Temple's inequality for the Bose–Hubbard model on a Möbius ladder of four rungs

The bonds ⟨ij⟩ are 1–2, 1–5, 1–8, 2–3, 2–6, 3–4, 3–7, 4–5, 4–8, 5–6, 6–7, 7–8. N bosons have H = −Σ t(bᵢ†bⱼ + bⱼ†bᵢ) + Σ U nᵢ(nᵢ − 1)/2. Enclose the lowest eigenvalue E₀ for
  (a) N = 3; t = 1; U = 3
  (b) N = 3; t = 1; U = 1

Bounds on energies and overlaps are rounded outwards (lower ones down, upper ones up). Percentages come from the rounded numbers as printed.

(a) Use the symmetric wavefunction ψ of the N positions, labelled by the sites' occupations. A hop from a site with n bosons then carries a factor n. No off-diagonal element is positive, so by Perron–Frobenius some ground state is nonnegative and has every symmetry. Up to the site permutations (1 2 3 4 5 6 7 8) and (1 3)(4 8)(5 7), the amplitudes (with their weights) are ψ₁ on 30000000 (8), ψ₂ on 21000000 (48), ψ₃ on 20100000 (48), ψ₄ on 20010000 (48), ψ₅ on 20001000 (24), ψ₆ on 11100000 (48), ψ₇ on 11010000 (96), ψ₈ on 11001000 (96), ψ₉ on 10101000 (48), ψ₁₀ on 10100100 (48). The weight w counts the configurations that share an amplitude, times N!/Π nᵢ!. H is symmetric for the squared norm Σ wψ², and ⟨H⟩ = Σ wψ(Hψ)/Σ wψ². On the amplitudes, H acts as
  (Hψ)₁ = 9ψ₁ − 6ψ₂ − 3ψ₅
  (Hψ)₂ = −ψ₁ + ψ₂ − ψ₃ − ψ₄ − 2ψ₆ − 2ψ₈
  (Hψ)₃ = −ψ₂ + 2ψ₃ − ψ₄ − 2ψ₆ − 2ψ₇ − 2ψ₉
  (Hψ)₄ = −ψ₂ − ψ₃ + 3ψ₄ − ψ₅ − 2ψ₇ − 4ψ₈
  (Hψ)₅ = −ψ₁ − 2ψ₄ + ψ₅ − 4ψ₈
  (Hψ)₆ = −2ψ₂ − 2ψ₃ − 4ψ₇ − ψ₁₀
  (Hψ)₇ = −ψ₃ − ψ₄ − 2ψ₆ − 2ψ₇ − ψ₈ − ψ₉ − ψ₁₀
  (Hψ)₈ = −ψ₂ − 2ψ₄ − ψ₅ − ψ₇ − 2ψ₈ − ψ₉ − ψ₁₀
  (Hψ)₉ = −2ψ₃ − 2ψ₇ − 2ψ₈ − ψ₉ − 2ψ₁₀
  (Hψ)₁₀ = −ψ₆ − 2ψ₇ − 2ψ₈ − 2ψ₉ − 2ψ₁₀

Delete row and column 7. What is left maps (2, 2, 2, 2, 3, 2, 3, 3, 3) to (−3, −14, −10, −13, −15, −11, −21, −19, −20), so none of its levels is below the smallest entry-by-entry ratio of the second vector to the first (Barta). By interlacing, the second level of these equations is at least β = −7. Then ⟨(H − E₀)(H − β)⟩ ≥ 0 gives E₀ ≥ ⟨H⟩ − σ²/(β − ⟨H⟩), for a state of variance σ² with ⟨H⟩ < β (Temple), while E₀ ≤ ⟨H⟩.

ψ = (1, 2, 2, 2, 2, 3, 3, 3, 3, 4) has Hψ = (−9, −15, −18, −18, −15, −24, −26, −24, −27, −29), and
  ⟨ψ|ψ⟩ = 8 + 192 + 192 + 192 + 96 + 432 + 864 + 864 + 432 + 768 = 4040
  ⟨ψ|Hψ⟩ = −72 − 1440 − 1728 − 1728 − 720 − 3456 − 7488 − 6912 − 3888 − 5568 = −33000
  ⟨Hψ|Hψ⟩ = 648 + 10800 + 15552 + 15552 + 5400 + 27648 + 64896 + 55296 + 34992 + 40368 = 271152
So ⟨H⟩ = −33000/4040 = −825/101 ≤ −8.1683 and σ² = 271152/4040 − (33000/4040)² ≈ 0.3954. In terms of the three sums, Temple's bound is (β⟨ψ|Hψ⟩ − ⟨Hψ|Hψ⟩)/(β⟨ψ|ψ⟩ − ⟨ψ|Hψ⟩), so E₀ ≥ [−7·(−33000) − 271152]/[−7·4040 + 33000] = −5019/590 ≥ −8.5068.

ψ = (4, 7, 8, 8, 7, 11, 12, 11, 12, 13) has Hψ = (−27, −57, −69, −66, −57, −91, −98, −89, −100, −107), and
  ⟨ψ|ψ⟩ = 128 + 2352 + 3072 + 3072 + 1176 + 5808 + 13824 + 11616 + 6912 + 8112 = 56072
  ⟨ψ|Hψ⟩ = −864 − 19152 − 26496 − 25344 − 9576 − 48048 − 112896 − 93984 − 57600 − 66768 = −460728
  ⟨Hψ|Hψ⟩ = 5832 + 155952 + 228528 + 209088 + 77976 + 397488 + 921984 + 760416 + 480000 + 549552 = 3786816
So ⟨H⟩ = −460728/56072 ≤ −8.2167 and σ² = 3786816/56072 − (460728/56072)² ≈ 0.0204. Then E₀ ≥ [−7·(−460728) − 3786816]/[−7·56072 + 460728] ≥ −8.2335. This state's squared overlap with the ground state is at least (β − ⟨H⟩)/(β − E₀) (Eckart), and so by the lower bound at least 0.986.

Hence −8.2335 ≤ E₀ ≤ −8.2167, a gap of 0.20% of the trial energy's depth below the best unsymmetrized configuration (at 0). Numerically (uncertified) E₀ ≈ −8.2192, so the lower bound has 85% of the slack.

(b) Now
  (Hψ)₁ = 3ψ₁ − 6ψ₂ − 3ψ₅
  (Hψ)₂ = −ψ₁ − ψ₂ − ψ₃ − ψ₄ − 2ψ₆ − 2ψ₈
  (Hψ)₃ = −ψ₂ − ψ₄ − 2ψ₆ − 2ψ₇ − 2ψ₉
  (Hψ)₄ = −ψ₂ − ψ₃ + ψ₄ − ψ₅ − 2ψ₇ − 4ψ₈
  (Hψ)₅ = −ψ₁ − 2ψ₄ − ψ₅ − 4ψ₈
  (Hψ)₆ = −2ψ₂ − 2ψ₃ − 4ψ₇ − ψ₁₀
  (Hψ)₇ = −ψ₃ − ψ₄ − 2ψ₆ − 2ψ₇ − ψ₈ − ψ₉ − ψ₁₀
  (Hψ)₈ = −ψ₂ − 2ψ₄ − ψ₅ − ψ₇ − 2ψ₈ − ψ₉ − ψ₁₀
  (Hψ)₉ = −2ψ₃ − 2ψ₇ − 2ψ₈ − ψ₉ − 2ψ₁₀
  (Hψ)₁₀ = −ψ₆ − 2ψ₇ − 2ψ₈ − 2ψ₉ − 2ψ₁₀

Delete row and column 7. What is left maps (5, 5, 4, 4, 5, 3, 5, 4, 4) to (−30, −34, −23, −30, −38, −22, −36, −30, −29), so β = −38/5.

ψ = (2, 3, 3, 3, 3, 4, 4, 4, 4, 4) has Hψ = (−21, −27, −30, −30, −27, −32, −34, −32, −34, −36), and
  ⟨ψ|ψ⟩ = 32 + 432 + 432 + 432 + 216 + 768 + 1536 + 1536 + 768 + 768 = 6920
  ⟨ψ|Hψ⟩ = −336 − 3888 − 4320 − 4320 − 1944 − 6144 − 13056 − 12288 − 6528 − 6912 = −59736
  ⟨Hψ|Hψ⟩ = 3528 + 34992 + 43200 + 43200 + 17496 + 49152 + 110976 + 98304 + 55488 + 62208 = 518544
So ⟨H⟩ = −59736/6920 = −7467/865 ≤ −8.6323 and σ² = 518544/6920 − (59736/6920)² ≈ 0.4163. Then E₀ ≥ [−(38/5)·(−59736) − 518544]/[−(38/5)·6920 + 59736] ≥ −9.0357.

ψ = (8, 11, 12, 12, 11, 13, 14, 13, 14, 14) has Hψ = (−75, −95, −105, −102, −95, −116, −119, −114, −120, −123), and
  ⟨ψ|ψ⟩ = 512 + 5808 + 6912 + 6912 + 2904 + 8112 + 18816 + 16224 + 9408 + 9408 = 85016
  ⟨ψ|Hψ⟩ = −4800 − 50160 − 60480 − 58752 − 25080 − 72384 − 159936 − 142272 − 80640 − 82656 = −737160
  ⟨Hψ|Hψ⟩ = 45000 + 433200 + 529200 + 499392 + 216600 + 645888 + 1359456 + 1247616 + 691200 + 726192 = 6393744
So ⟨H⟩ = −737160/85016 ≤ −8.6708 and σ² = 6393744/85016 − (737160/85016)² ≈ 0.0229. Then E₀ ≥ [−(38/5)·(−737160) − 6393744]/[−(38/5)·85016 + 737160] ≥ −8.6923. This state's squared overlap with the ground state is at least 0.980.

Hence −8.6923 ≤ E₀ ≤ −8.6708, a gap of 0.25% of the trial energy's depth below the best unsymmetrized configuration (at 0). Numerically E₀ ≈ −8.6731, so the lower bound has 89% of the slack.